⁶⁹Ni in the p3/2–f5/2–p1/2–g9/2 shell model with a contact force

⁶⁹Ni is modelled as 13 neutrons outside an inert ⁵⁶Ni core, in the finite basis of the orbits 1p3/2, 0f5/2, 1p1/2 and 0g9/2 at ε = 0, 0.8, 1.1 and 3.5 MeV. They interact only through the contact force −C b³ δ(r₁ − r₂), for oscillator orbitals of length b, with C = 60 MeV. Bound the ground-state energy E, the lowest of 36,998 levels.

Bounds are rounded outwards (lower ones down, upper ones up). Gaps come from the printed numbers.

Some diagonal elements of the interaction V, in MeV:
f5/2–f5/2, J = 0, 2, 4: −2.19, −0.50, −0.21
f5/2–p1/2, J = 2, 3: −0.49, 0
f5/2–g9/2, J = 2…7: 0, −0.16, 0, −0.34, 0, −0.89
p1/2–p1/2, J = 0: −1.08
p1/2–g9/2, J = 4, 5: 0, −0.35
g9/2–g9/2, J = 0, 2, 4, 6, 8: −2.87, −0.70, −0.36, −0.21, −0.12
Between J = 0 pairs in p3/2, f5/2, p1/2, g9/2, V ≈ [−2.16, −1.01, −1.53, −1.21; −1.01, −2.19, −0.71, −2.35; −1.53, −0.71, −1.08, −0.85; −1.21, −2.35, −0.85, −2.87].

Average over all determinants of (p3/2)⁴ (f5/2)⁶ (p1/2)² (g9/2)¹. Pair counts times means of the unrounded V are 6·(−0.7203) for p3/2–p3/2, 24·(−0.2054) for p3/2–f5/2, 8·(−0.5402) for p3/2–p1/2, 4·(−0.1910) for p3/2–g9/2, 15·(−0.4378) for f5/2–f5/2, 12·(−0.2054) for f5/2–p1/2, 6·(−0.3040) for f5/2–g9/2, 1·(−1.0804) for p1/2–p1/2 and 2·(−0.1910) for p1/2–g9/2. With Σε = 10.5, this centroid gives E ≤ −16.15.

H is the sum over 78 pairs of V + (ε₁ + ε₂)/12, whose lowest eigenvalues are at least −5.893 (J = 0⁺), −1.827 (J = 0⁺), −1.791 (J = 2⁺), −0.788 (J = 2⁺) and −0.665 (J = 4⁺). So E ≥ 78·(−5.893) ≥ −459.66. By Sasaki's bound one pair state holds at most (13 − 1)/2 = 6 pairs, so filling the multiplets gives E ≥ 6·(−5.893) + 6·(−1.827) + 30·(−1.791) + 30·(−0.788) + 6·(−0.665) ≥ −127.68.

Minimizing ⟨H⟩ over two-body density matrices that obey necessary conditions gives a lower bound. Coupled to good angular momentum, the matrix has 65 entries. D, Q and G require ⟨O†O⟩ ≥ 0 for O = aa, a†a† and a†a, and T1 and T2 require ⟨O†O + OO†⟩ ≥ 0 for a†a†a† and a†a†a, in blocks labelled by the rank and parity of O. Where a row's optimum clearly violates a block not yet imposed, one is named.
conditions | blocks, largest size | E ≥ | gap | violated eigenvalue | time
D | 13, 6 | −459.58 | 17780% | G(1⁺): −8.1 | 20 ms
DQ | 26, 6 | −209.40 | 7692% | G(1⁺): −3.0 | 30 ms
DG | 29, 9 | −22.22 | 145% | Q(0⁺): −0.25 | 50 ms
DQG | 42, 9 | −21.59 | 119% | T2(11/2⁺): −0.044 | 70 ms
+T1 | 63, 16 | −21.57 | 119% | T2(11/2⁺): −0.033 | 0.2 s
+T2 | 88, 50 | −21.13 | 101% | – | 1 s
From above, Hartree–Fock (0.1 s) gives −16.15 and diagonalization in the better parity sector (18,477 states, 1 s) gives −18.63. So −21.13 ≤ E ≤ −18.63 MeV, with the lower bound from the +T2 row, whose own certificate isn't printed. Gaps to that upper bound are shares of 2.48 MeV, the trial state's gain below the centroid.

In the trial state, the DQG certificate's squares make up its gap of 2.96 MeV (G 91%, Q 9%, D under 1%). Of its 16 G blocks, these matter most. Listed, from unrounded values, are the lowest eigenvalue at the DQ optimum, the MeV lost if the block is dropped, its squares' value in the trial state, and the main transitions in its leading square.
block | eigenvalue | loss | value | transitions
(1⁺) | −3.05 | 3.2 | 0.56 | 31% f5/2→f5/2, 24% p3/2→p3/2, 15% g9/2→g9/2
(3⁺) | −3.05 | 0.38 | 0.64 | 57% g9/2→g9/2, 25% p3/2→p3/2, 8% f5/2→f5/2
(2⁻) | −2.94 | 0.21 | 0.26 | 85% g9/2→f5/2, 15% f5/2→g9/2
(3⁻) | −2.94 | 0.12 | 0.16 | 57% g9/2→p3/2, 33% g9/2→f5/2, 5% p3/2→g9/2
(4⁻) | −2.94 | 0.099 | 0.19 | 52% g9/2→f5/2, 26% g9/2→p1/2, 12% g9/2→p3/2
(5⁻) | −2.94 | 0.062 | 0.10 | 53% g9/2→f5/2, 26% g9/2→p1/2, 10% g9/2→p3/2
(2⁺) | −2.78 | 0.011 | 0.02 | 23% f5/2→p1/2, 23% p1/2→p3/2, 19% f5/2→p3/2
(6⁻) | −2.94 | 0.0096 | 0.07 | 93% g9/2→f5/2, 4% f5/2→g9/2

The orbits' occupations (uncertified), and the number of pairs in the fullest J = 0 state, with I the total spin:
optimum | p3/2 | f5/2 | p1/2 | g9/2 | pairs | ⟨I²⟩
DQ | 2.56 | 3.57 | 1.22 | 5.65 | 36.18 | −944.6
DQG | 3.71 | 5.09 | 1.78 | 2.42 | 2.16 | 0.0
+T1 | 3.71 | 5.08 | 1.78 | 2.43 | 2.19 | 0.0
+T2 | 3.73 | 5.06 | 1.78 | 2.43 | 2.19 | 0.2
Hartree–Fock | 4.00 | 6.00 | 2.00 | 1.00 | 1.00 | 24.8
diagonalization | 3.78 | 5.22 | 1.82 | 2.17 | 1.68 | 24.8
The +T2 optimum is still no state, as an odd number of nucleons has ⟨I²⟩ ≥ 3/4.

The lowest level of each of these spins, with the same H, has these two lower bounds and upper bound:
I | DQG | +T2 | E ≤
1/2 | −21.57 | −21.11 | −17.54
3/2 | −21.51 | −21.02 | −16.59
5/2 | −21.40 | −20.86 | −17.63
7/2 | −21.25 | −20.61 | −14.51
9/2 | −21.06 | −20.27 | −18.63
11/2 | −20.82 | −19.86 | −14.23
13/2 | −20.52 | −19.36 | −14.25
These figures can't order I = 1/2, 3/2, 5/2, 7/2, 11/2 or 13/2 against I = 9/2.